Ising triangular-lattice fragment of six spins with a staggered mode

With Pauli matrices X, Y, Z, and no cut-off on the quanta, whose energy is the unit,
H = h + a†a + gV(a + a†), g = 0.3,
h = 0.25(X₁ + X₂ + X₃ + X₄ + X₅ + X₆) − 0.5(Z₁Z₂ + Z₂Z₃ + Z₃Z₄ + Z₄Z₅ + Z₄Z₆ + Z₅Z₆),
V = Z₁ − Z₂ + Z₃ − Z₄ + Z₅ + Z₆.
Enclose the lowest energy E.

Bounds are rounded outwards (lower ones down, upper ones up). Gaps come from the printed numbers.

h has the lowest level −3.214. With |A|² = A†A, dropping |a + gV|² leaves h − 0.09V² ≥ −3.593, where
V² = 6 − 2(Z₁Z₂ − Z₁Z₃ + Z₁Z₄ − Z₁Z₅ − Z₁Z₆ + Z₂Z₃ − Z₂Z₄ + Z₂Z₅ + Z₂Z₆ + Z₃Z₄ − Z₃Z₅ − Z₃Z₆ + Z₄Z₅ + Z₄Z₆ − Z₅Z₆).
The bound ignores the commutators
C = [h, V] = −0.5i(Y₁ − Y₂ + Y₃ − Y₄ + Y₅ + Y₆),
D = [V, C] = −X₁ − X₂ − X₃ − X₄ − X₅ − X₆,
C†C = 1.5 − 0.5(Y₁Y₂ − Y₁Y₃ + Y₁Y₄ − Y₁Y₅ − Y₁Y₆ + Y₂Y₃ − Y₂Y₄ + Y₂Y₅ + Y₂Y₆ + Y₃Y₄ − Y₃Y₅ − Y₃Y₆ + Y₄Y₅ + Y₄Y₆ − Y₅Y₆).

Eigenstates have ⟨[H, Va]⟩ = ⟨(C − V)a − gV²⟩ = 0. Adding cg times this and its adjoint turns the square into |a + g(1 − c)V − gcC|², and leaves h − g²[(1 + c²)V² − c(1 − c)D + c²C†C]. Its lowest level, a lower bound on E for any c, is at least −3.588 at c = 0.03, −3.586 at 0.05, −3.583 at 0.1, −3.584 at 0.15 and −3.588 at 0.2 (near the best of eleven values tried, 20 ms in all). For c = 0.1 the operator is
h − 0.0909V² + 0.0081D − 0.0009C†C = −0.54675 + 0.2419(X₁ + X₂ + X₃ + X₄ + X₅ + X₆) + 0.00045(Y₁Y₂ − Y₁Y₃ + Y₁Y₄ − Y₁Y₅ − Y₁Y₆ + Y₂Y₃ − Y₂Y₄ + Y₂Y₅ + Y₂Y₆ + Y₃Y₄ − Y₃Y₅ − Y₃Y₆ + Y₄Y₅ + Y₄Y₆ − Y₅Y₆) − 0.3182(Z₁Z₂ + Z₂Z₃ + Z₃Z₄ + Z₄Z₅ + Z₄Z₆) − 0.1818(Z₁Z₃ − Z₁Z₄ + Z₁Z₅ + Z₁Z₆ + Z₂Z₄ − Z₂Z₅ − Z₂Z₆ + Z₃Z₅ + Z₃Z₆) − 0.6818Z₅Z₆.

The adiabatic bound works with the coordinate q = (a + a†)/2 instead. The zero-point energy of an oscillator of frequency κ gives a†a ≥ (1 − κ²)q² − (1 − κ)/2, and what is left can be minimized at each q. The lowest level of h + 0.6qV is concave in q, so it lies above its chords, and its slope is at most 3.6 in size. At q = 0, ±0.4, …, ±2.4 it is at least −3.214, −3.668, −4.15, −4.667, −5.284, −6.11, −7.123. With κ = 0.45 the worst piece is −3.186 − 1.205q + 0.7975q² − 0.275, at q ≈ 0.755, so E ≥ −3.917. A finer and wider grid gives −3.915 at κ = 0.45, and a coherent state at q = 0.6 gives E ≤ −3.545.

Ritz gives −3.475 with 1 quantum, −3.542 with 2, −3.56018 with 4 and −3.5609038 with 8. From below, E ≥ x if every 64×64 pivot Fₙ = h + n − x − (n + 1)g²VFₙ₊₁⁻¹V is positive, where a completed square shows Fₙ ≥ n/2 for large n. With that and Ritz at 23 quanta, E is in [−3.5609047, −3.5609046] (0.1 s). Relative to the shift from h's level (≈ 0.347) the gaps are 9.2% (square), 6.4% (commutator) and 102% (adiabatic).

uncertified means | h | V² | D | C†C
lowest level at c = 0 | −3.16 | 4.77 | 1.92 | 1.52
at c = 0.1 | −3.17 | 4.74 | 1.85 | 1.52
Ritz state, with ⟨a†a⟩ ≈ 0.37 | −3.16 | 4.59 | 1.64 | 1.59

As g varies, with the lower bounds on the left:
g | square | commutator (c) | adiabatic (κ) | E | coherent state
0.075 | −3.236 | −3.236 (0.1) | −3.357 (0.85) | [−3.234, −3.233] | −3.230
0.15 | −3.303 | −3.300 (0.1) | −3.518 (0.7) | [−3.296, −3.295] | −3.288
0.225 | −3.418 | −3.413 (0.1) | −3.702 (0.55) | [−3.402, −3.401] | −3.391
0.3 | −3.593 | −3.583 (0.1) | −3.915 (0.45) | [−3.561, −3.560] | −3.545
0.45 | −5.462 | −5.460 (0.02) | −5.903 (0.05) | [−5.422, −5.421] | −5.407
0.6 | −11.027 | −11.026 (0.01) | −11.513 (0) | [−11.015, −11.014] | −11.004